Heat-bath dynamics of the Blume–Emery–Griffiths chain

Each site of an infinite chain has a spin +, 0 or −. A configuration's weight has a factor 3 for each bond ++ or −−, 1/4 for each bond +− or −+ and 2 for each spin +. At rate 1 each site is redrawn given all the others. Bound the generator's gap Δ in equilibrium.

All bounds are rounded outwards (lower ones down, upper ones up). The percentage width comes from the printed bounds.

Minus the generator is H = Σhᵢ, with projectors hᵢ = 1 − (conditional average over site i). In each context, with a dot for that site, the odds of +:0:− are
288:16:1 in +·+
24:4:1 in +·0 0·+
6:4:3 in +·− −·+
2:1:1 in 0·0
1:2:6 in 0·− −·0
1:8:72 in −·−

Path coupling gives Δ ≥ κ if a one-site difference between two copies always heals faster, by κ, than it spreads. The difference heals at rate 1, and spreads at the total variation by which it shifts a neighbour's law. When the site beyond is +, 0, −, that is:
difference | either side | worst total
+/0 | 1032/8845, 19/58, 17/39 | 34/39
+/− | 1914/3965, 187/261, 77/117 | 374/261
0/− | 138/377, 5/12, 2/9 | 5/6
So κ = 1 − 374/261 = −113/261, which fails.

On 2 free sites (in parentheses) between fixed ones, the slowest blocks of H are
0(++,+0,+−,0+,00,0−,−+,−0,−−)0: [[360,−144,−36,−144,0,0,−36,0,0], [−864,1422,−36,0,−261,0,0,−261,0], [−864,−144,1936,0,0,−232,0,0,−696], [−864,0,0,1422,−261,−261,−36,0,0], [0,−522,0,−522,1566,−261,0,−261,0], [0,0,−116,−522,−261,1595,0,0,−696], [−864,0,0,−144,0,0,1936,−232,−696], [0,−522,0,0,−261,0,−116,1595,−696], [0,0,−116,0,0,−232,−116,−232,696]]/1044, characteristic polynomial x(x − 2)⁴(1044x² − 1311x + 322)(1044x² − 2865x + 1876), eigenvalues 0, 0.335, 0.921, 1.08, 1.67, …
0(++,+0,+−,0+,00,0−,−+,−0,−−)− (and 1 more with this spectrum): eigenvalues 0, 0.373, 0.932, 1.07, 1.63, …

The transfer matrix on +, 0, − is [[24,4,1], [8,4,4], [2,4,12]]/4. From 8x³ − 80x² + 191x − 55 = 0 its top eigenvalue is 6.479, with left vector (1, 0.2065, 0.1312) and right (1, 0.4130, 0.2625). Unrounded, these give P(++) = 0.827, P(+0) = 0.0569, P(+−) = 0.00904, P(0+) = 0.0569, P(00) = 0.0118, P(0−) = 0.00747, P(−+) = 0.00904, P(−0) = 0.00747, P(−−) = 0.0142, which add up to 1 before rounding.

Upper bounds. A test function Σₓe^(ikx)uₓ gives Δ ≤ f/S, its Dirichlet form over its variance, per site. Below, [w] is 1 where the string w occurs and 0 elsewhere. For u = [−] at k = 0, f sums probability × rate × |change|² over one direction of each move that contributes: +(−→+)+ 0.00266 × 288/305 × 1; +(−→+)0 0.00220 × 24/29 × 1; +(−→+)− 0.00419 × 6/13 × 1; +(−→0)+ 0.00266 × 16/305 × 1; +(−→0)0 0.00220 × 4/29 × 1; +(−→0)− 0.00419 × 4/13 × 1; 0(−→+)+ 0.00220 × 24/29 × 1; 0(−→+)0 0.00181 × 1/2 × 1; 0(−→+)− 0.00346 × 1/9 × 1; 0(−→0)+ 0.00220 × 4/29 × 1; 0(−→0)0 0.00181 × 1/4 × 1; 0(−→0)− 0.00346 × 2/9 × 1; −(−→+)+ 0.00419 × 6/13 × 1; −(−→+)0 0.00346 × 1/9 × 1; −(−→+)− 0.00660 × 1/81 × 1; −(−→0)+ 0.00419 × 4/13 × 1; −(−→0)0 0.00346 × 2/9 × 1; −(−→0)− 0.00660 × 8/81 × 1. S is the Fourier sum of the covariances at all distances, and both come from unrounded values. The best few distinct bounds from each length of string, with k the best multiple of π/2 or π/3 for each u:
u | mean | covariance at distance 0, 1, … | k | S | f | Δ ≤
spin | 0.862 | 0.180, 0.0797, 0.0387 | 0 | 0.492 | 0.114 | 0.232
[+] | 0.893 | 0.0955, 0.0295, 0.0136 | 0 | 0.2080 | 0.07283 | 0.351
[−] | 0.0308 | 0.0298, 0.0133, 0.00647 | 0 | 0.0819 | 0.0177 | 0.217
[+] − [0] | 0.817 | 0.302, 0.0576, 0.0237 | 0 | 0.509 | 0.262 | 0.515
[++] | 0.827 | 0.143, 0.0819, 0.0253 | 0 | 0.4033 | 0.1980 | 0.491
[−−] | 0.0142 | 0.0140, 0.00639, 0.00285 | 0 | 0.0380 | 0.0117 | 0.308
[+++] | 0.766 | 0.179, 0.123, 0.0702 | 0 | 0.6478 | 0.3784 | 0.585
[−−−] | 0.00660 | 0.00655, 0.00301, 0.00137 | 0 | 0.01771 | 0.007135 | 0.403
Optimizing u on 2, 3, 4, 5 sites (6, 18, 54, 162 parameters, 0.1 s) gives Δ ≤ 0.185, 0.171, 0.165, 0.163 at k = 0.

Lower bounds. Let εₘ be the least nonzero level of m consecutive terms with the worst fixed boundary. Terms more than 1 apart commute, so their products are ≥ 0, and ‖h‖ ≤ 1. Squaring the block and adding its translates, as Knabe did, then gives Δ ≥ (mεₘ − 1)/(m − 1), which no length below makes positive. More flexibly, a semidefinite program makes Σᵢⱼhᵢhⱼ/(m − |i − j|) − γΣhᵢ/m + Y⊗1 − 1⊗Y ≥ 0 on the block, where Y acts on the excited states of m − 1 terms, within each class of strings that they connect. Over all translates Y cancels and only distant products are missing, so H² ≥ γH and Δ ≥ γ.
m | largest matrix | εₘ ≥ | that boundary | unknowns in Y | γ | seconds
2 | 9 | 0.3349 | 0…0 | 27 | fails (≈ −0.062) | 0.02
3 | 27 | 0.2072 | 0…− | 324 | 0.0297 | 0.1
4 | 81 | 0.1505 | 0…− | 3159 | 0.0631 | 8
5 | 243 | 0.1149 | −…− | – | not run | 0.3

What mattered at m = 3. Each version of that inequality is limited by a worst block state (uncertified), whose products at distance 0, 1, … add up to about the best γ, in units of its energy. With Y = 0 it has 25, 50, 25% of its energy on successive terms (averaged over degenerate states), whereas Y forces equal shares.
version | % of its energy in the leading contexts | products by distance | γ
Y = 0 | 0·−: 16, −·0: 16, +·−: 15, −·+: 15, the rest: 38 | 1.000, −1.192, 0.013 | none
no products beyond distance 1 | +·−: 17, −·+: 17, 0·−: 14, −·0: 14, the rest: 37 (100% in all before rounding) | 1.000, −1.032 | none
full | +·−: 20, −·+: 20, 0·−: 13, −·0: 13, the rest: 34 | 1.0000, −1.0001, 0.0298 | 0.0297

So 0.0631 ≤ Δ ≤ 0.163, a width of 61% of the upper bound.